Weighted clusters for the spin-1 bilinear-biquadratic model on the rhombohedral lattice, J = (0.3, 1), b = −2

Spins 1 sit on the infinite rhombohedral lattice (triangular layers in ABC stacking). Its 3D cell has one site (A), and A(1,−1,0) is A shifted by (1,−1,0) cells. Each cell's six bonds form two symmetry classes:
class 1, J₁ = 0.3: A–A(1,−1,0), A–A(1,0,1), A–A(0,1,1) (in a layer, making sheets)
class 2, J₂ = 1: A–A(1,0,0), A–A(0,1,0), A–A(0,0,1) (between layers, making a connected net)
H = Σ J [Sᵢ·Sⱼ + b (Sᵢ·Sⱼ)²] counts each bond once, with b = −2 and ħ = 1. Bound the ground-state energy per site, e.

Bounds are rounded outwards (lower ones down, upper ones up), and a tiny safety margin can shift even round values. Gaps and percentages come from the printed numbers.

Let c₁, c₂ be the means of ⟨S·S⟩ over each class and q₁, q₂ those of ⟨(S·S)²⟩ over each class. Then e = 0.9 c₁ + 3c₂ − 1.8 q₁ − 6q₂. One bond has S·S = −2, −1, 1 at total spin 0, 1, 2, with levels −3, −0.9, −0.3 in class 1; −10, −3, −1 in class 2. Term by term, e ≥ −3 × 3 − 3 × 10 = −39.0000.

Any state bounds e from above. These repeat a unit along the given cell vectors, perhaps with commuting or disjoint gates on top, so that interval arithmetic can evaluate them on the infinite lattice.
optimized unit | repeated by | e ≤
two unentangled spins | (1,1,0) (1,0,1) (0,1,1) | −15.9 + 10⁻⁶
one 8-site cluster | (2,−1,0) (1,0,2) (0,2,0) | −16.6652
one 8-site cluster joined by two 3-site and one 2-site gate | (2,−1,0) (1,0,2) (0,2,0) | −17.0414

For Anderson's cluster bound, spread one cell's total couplings, 0.9 for c₁, 3 for c₂, −1.8 for q₁ and −6 for q₂, over the matching terms in a cluster, to make an operator W. Averaged over its symmetry copies, ⟨W⟩ = e in the ground state, so e ≥ λ for its lowest eigenvalue λ. The weights can be tuned, and other terms added with weights that cancel over equivalent places, since neither changes that average. These are six of 45 clusters tried with tuned weights, each the best trade-off of bound and simplicity in its size range, except V, picked as a weaker contrast:
I, a tetrahedron: A, A(1,0,0), A(0,1,0), A(0,0,−1)
II, a triangle with two of its 22 neighbours: A, A(1,0,0), A(0,0,−1), A(0,1,0), A(0,−1,0)
III, A with six of its twelve neighbours: A, A(1,0,0), A(−1,0,0), A(0,1,0), A(0,−1,0), A(0,0,1), A(0,0,−1)
IV, a triangle with five of its 22 neighbours: A, A(1,0,0), A(0,0,−1), A(0,1,0), A(1,−1,−1), A(1,−1,0), A(0,−1,−1), A(0,−1,0)
V, a tetrahedron with three of its 24 neighbours and one further site: A, A(1,0,0), A(0,1,0), A(0,0,−1), A(1,1,0), A(1,0,−1), A(0,1,−1), A(1,1,−1)
VI, a class-1 bond with eight of its 18 neighbours: A, A(1,−1,0), A(1,0,0), A(0,−1,0), A(1,0,1), A(0,−1,−1), A(0,0,1), A(0,0,−1), A(1,−1,1), A(1,−1,−1)

The table has certified lower bounds on e, with the number of free weights in brackets. The gap is from a row's best bound to the best trial state's energy, relative to 6.6414, that state's depth below the infinite-temperature energy −10.4.
cluster | sites | bonds by class | equal weights | tuned weights | added pair terms | added four-site terms | gap | seconds
I | 4 | 3+3 | −23.4001 | none free | none free | none free | 96% | <0.1
II | 5 | 3+4 | −21.8883 | −21.1148 (6) | none free | −21.1148 (7) | 61% | 0.1
III | 7 | 6+6 | −20.0253 | none free | none free | none free | 45% | <0.1
IV | 8 | 8+10 | −21.1072 | −19.8488 (18) | −19.7949 (22) | −19.7775 (61) | 41% | 12
V | 8 | 6+12 | −21.0114 | −20.9654 (2) | none free | none free | 59% | 0.5
VI | 10 | 11+14 | −20.4842 | −19.6347 (12) | −19.6184 (16) | not run | 39% | 18
On VI, tuned weights close 25% of the gap from −20.4842 and added pair terms 0.47%. The 7 sites of III beat the 8 of V by 0.9401.

Number the sites of VI from 1 to 10. Each row's terms share its weight evenly.
for | terms | equal weight | mean in a ground state of that W | tuned weight
c₁ | 1–2 | 9/110 | 0.023 | −1.45
c₁ | 1–5, 1–6, 2–5, 2–6 | 18/55 | 0.135 | 0.62
c₁ | 3–8, 3–10, 4–7, 4–9 | 18/55 | −0.249 | 1.38
c₁ | 7–9, 8–10 | 9/55 | −0.195 | 0.35
c₂ | 1–3, 1–4, 2–3, 2–4 | 6/7 | −0.513 | 1.48
c₂ | 1–7, 1–8, 2–9, 2–10 | 6/7 | −0.695 | 0.62
c₂ | 3–5, 4–6 | 3/7 | −0.855 | 0.28
c₂ | 5–7, 5–9, 6–8, 6–10 | 6/7 | −0.763 | 0.62
q₁ | 1–2 | −9/55 | 1.745 | −2.27
q₁ | 1–5, 1–6, 2–5, 2–6 | −36/55 | 1.680 | −0.88
q₁ | 3–8, 3–10, 4–7, 4–9 | −36/55 | 2.046 | 1.02
q₁ | 7–9, 8–10 | −18/55 | 2.064 | 0.33
q₂ | 1–3, 1–4, 2–3, 2–4 | −12/7 | 2.302 | −2.69
q₂ | 1–7, 1–8, 2–9, 2–10 | −12/7 | 2.519 | −3.67
q₂ | 3–5, 4–6 | −6/7 | 2.628 | 0.03
q₂ | 5–7, 5–9, 6–8, 6–10 | −12/7 | 2.592 | 0.33
Equal weights let q₂ be 2.302 on 1–3 but 2.628 on the equivalent 3–5. Tuning gives these two terms the weights −0.67 and 0.015, and both means become 2.427 in a mixture of the tuned W's lowest states. For total Sᶻ = 2, 3, 4, 5, 6, W's lowest levels are −19.6375, −19.6375, −19.6375, −19.6356, −19.5659, and no other sector goes below the least of them. With these rounded weights, interval Cholesky factorization proves W ≥ −19.6376, so e ≥ −19.6376. The table's −19.6347 comes from a separate certificate, with the weights tuned to seven decimals.

The best lower bound is the table's entry for VI with added pair terms, whose certificate isn't printed. So −19.6184 ≤ e ≤ −17.0414, which is 1.1414 to 3.7184 below the unentangled state's −15.9.
uncertified mean | optimum of cluster VI | best trial state | difference × coefficient in e
c₁ | 0.1633 | 0.0201 | −0.1289
c₂ | −0.7263 | −0.2988 | 1.2825
q₁ | 1.6800 | 1.8328 | −0.2750
q₂ | 2.4270 | 2.1440 | 1.6980
The last column adds up to 2.5766, which differs from cluster VI's gap of 2.5770 owing to rounding.

Retuning cluster IV, without added terms, at other values of b gives these bounds, beside its uncertified means:
b | e ≥ | c₁ | c₂ | q₁ | q₂
−3.5 | −33.3686 | −0.05 | −0.56 | 1.98 | 2.42
−3 | −28.8502 | −0.02 | −0.58 | 1.95 | 2.43
−2.5 | −24.3409 | 0.03 | −0.62 | 1.89 | 2.43
−1.5 | −15.3937 | 0.27 | −0.79 | 1.64 | 2.46
−1 | −11.0248 | 0.53 | −0.97 | 1.38 | 2.45
0 | −2.8585 | 0.86 | −1.21 | 1.01 | 2.23
Used as a trial state at another b, the original ground state has energy e + (0.9 q₁ + 3q₂)(b + 2), which can't be below that row's bound. Since e ≤ −17.0414, b = 0 gives 0.9 q₁ + 3q₂ ≥ (−2.8585 + 17.0414)/2 ≥ 7.091 and b = −3.5 gives 0.9 q₁ + 3q₂ ≤ (−33.3686 + 17.0414)/(−1.5) ≤ 10.885.